The mixture A₁₀B₆ in a three-dimensional trap, with Gaussian forces

Ten bosons A of mass 1 and six bosons B of mass 1 move in ℝ³, each with p²/2m + ½mx² (ħ = ω = 1). A pair at distance r has V = 0.2 exp(−r²) for AA, V = 0.8 exp(−r²) for AB and V = −0.2 exp(−r²) for BB. E is the ground-state energy.

Bounds, including those on the pairs' levels, are rounded outwards (lower ones down, upper ones up). The gap and percentages come from the printed numbers.

The total mass is 10 + 6 = 16. Post's identity makes H − 3/2 a sum of pair terms ½wp² + ½kr² + V, with k = mm′/16 and w = (m + m′)²/(16mm′). Bazley's projection certifies their levels.
pair | number | k | w | √(wk) | first order | level ≥
AA | 45 | 1/16 | 1/4 | 0.1250 | 0.1875 + 0.0385 | 0.2207
AB | 60 | 1/16 | 1/4 | 0.1250 | 0.1875 + 0.1540 | 0.2788
BB | 15 | 1/16 | 1/4 | 0.1250 | 0.1875 − 0.0385 | 0.1429
So E ≥ 1.5 + 45 × 0.2207 + 60 × 0.2788 + 15 × 0.1429 = 30.3030.

The internal kinetic energy of A₁₀ and B₆ can be reshared, since any normalized mix of pᵢ − P/N, pⱼ − P′/N′ and two species' relative momentum is conjugate to r, with P and P′ their total momenta. A share s from N bosons of total mass M gives like pairs w = 4s/M, and n unlike pairs √w = Σ√(s(N − 1)²/Mn) + √((M + M′)²/16MM′n). A gives 0.68 (was 5/8) to AA and 0.32 (was 3/8) to AB; B gives 0.41 (was 5/8) to AB and 0.59 (was 3/8) to BB (0.25 s to optimize).
pair | w, rounded down | √(wk) | first order | level ≥
AA | 0.68 × 2/5 ≥ 0.27200 | 0.1304 | 0.1956 + 0.0369 | 0.2276
AB | [√(0.32 × 27/200) + √(0.41 × 5/72) + √(1/225)]² ≥ 0.19647 | 0.1108 | 0.1662 + 0.1732 | 0.2627
BB | 0.59 × 2/3 ≥ 0.39333 | 0.1568 | 0.2352 − 0.0304 | 0.2009
Now E ≥ 1.5 + 45 × 0.2276 + 60 × 0.2627 + 15 × 0.2009 = 30.5175.

From above take exp(−½Σar²), with a = 0.058 for AA, 0.026 for AB and 0.083 for BB. A pair has ⟨r²⟩ = (3/2)R and ⟨exp(−r²)⟩ = (1 + R)^(−3/2), where R is its resistance in a network of conductances a. Modes within A have stiffness 10 × 0.058 + 6 × 0.026 = 0.736 and within B have stiffness 10 × 0.026 + 6 × 0.083 = 0.758. Energies are rounded up.
pair | R | (3/4)a(1/m + 1/m′) | (3/4)kR | ⟨V⟩ | all such pairs
AA | 2/0.736 ≈ 2.717 | 0.0870 | 0.1274 | 0.0280 | 10.9080
AB | (9/10)/0.736 + (5/6)/0.758 + 1/1.560 ≈ 2.96324 | 0.0390 | 0.1390 | 0.1014 | 16.7640
BB | 2/0.758 ≈ 2.6385 | 0.1245 | 0.1237 | −0.0288 | 3.2910
With the centre of mass, E ≤ 32.4630.

So 30.5175 ≤ E ≤ 32.4630. The gap 1.9455 is 25% of the trial state's Σ|⟨V⟩| = 7.78, and resharing closed 10% of Post's. Gaussians of the unrounded widths overshoot the reshared levels by totals of 0.1292 for AA, 1.6456 for AB and 0.0871 for BB, leaving 0.0836 for the trial state's extra kinetic energy and rounding. Repulsion wins, as E is above the free 24.

Changing only AB gives:
V for AB | A's share to AB | Post | reshared | upper
−0.8 exp(−r²) | 0.85 | 9.435 | 12.550 | 13.533
0.4 exp(−r²) | 0.32 | 28.305 | 28.501 | 29.100
1.6 exp(−r²) | 0.35 | 32.499 | 32.650 | 37.639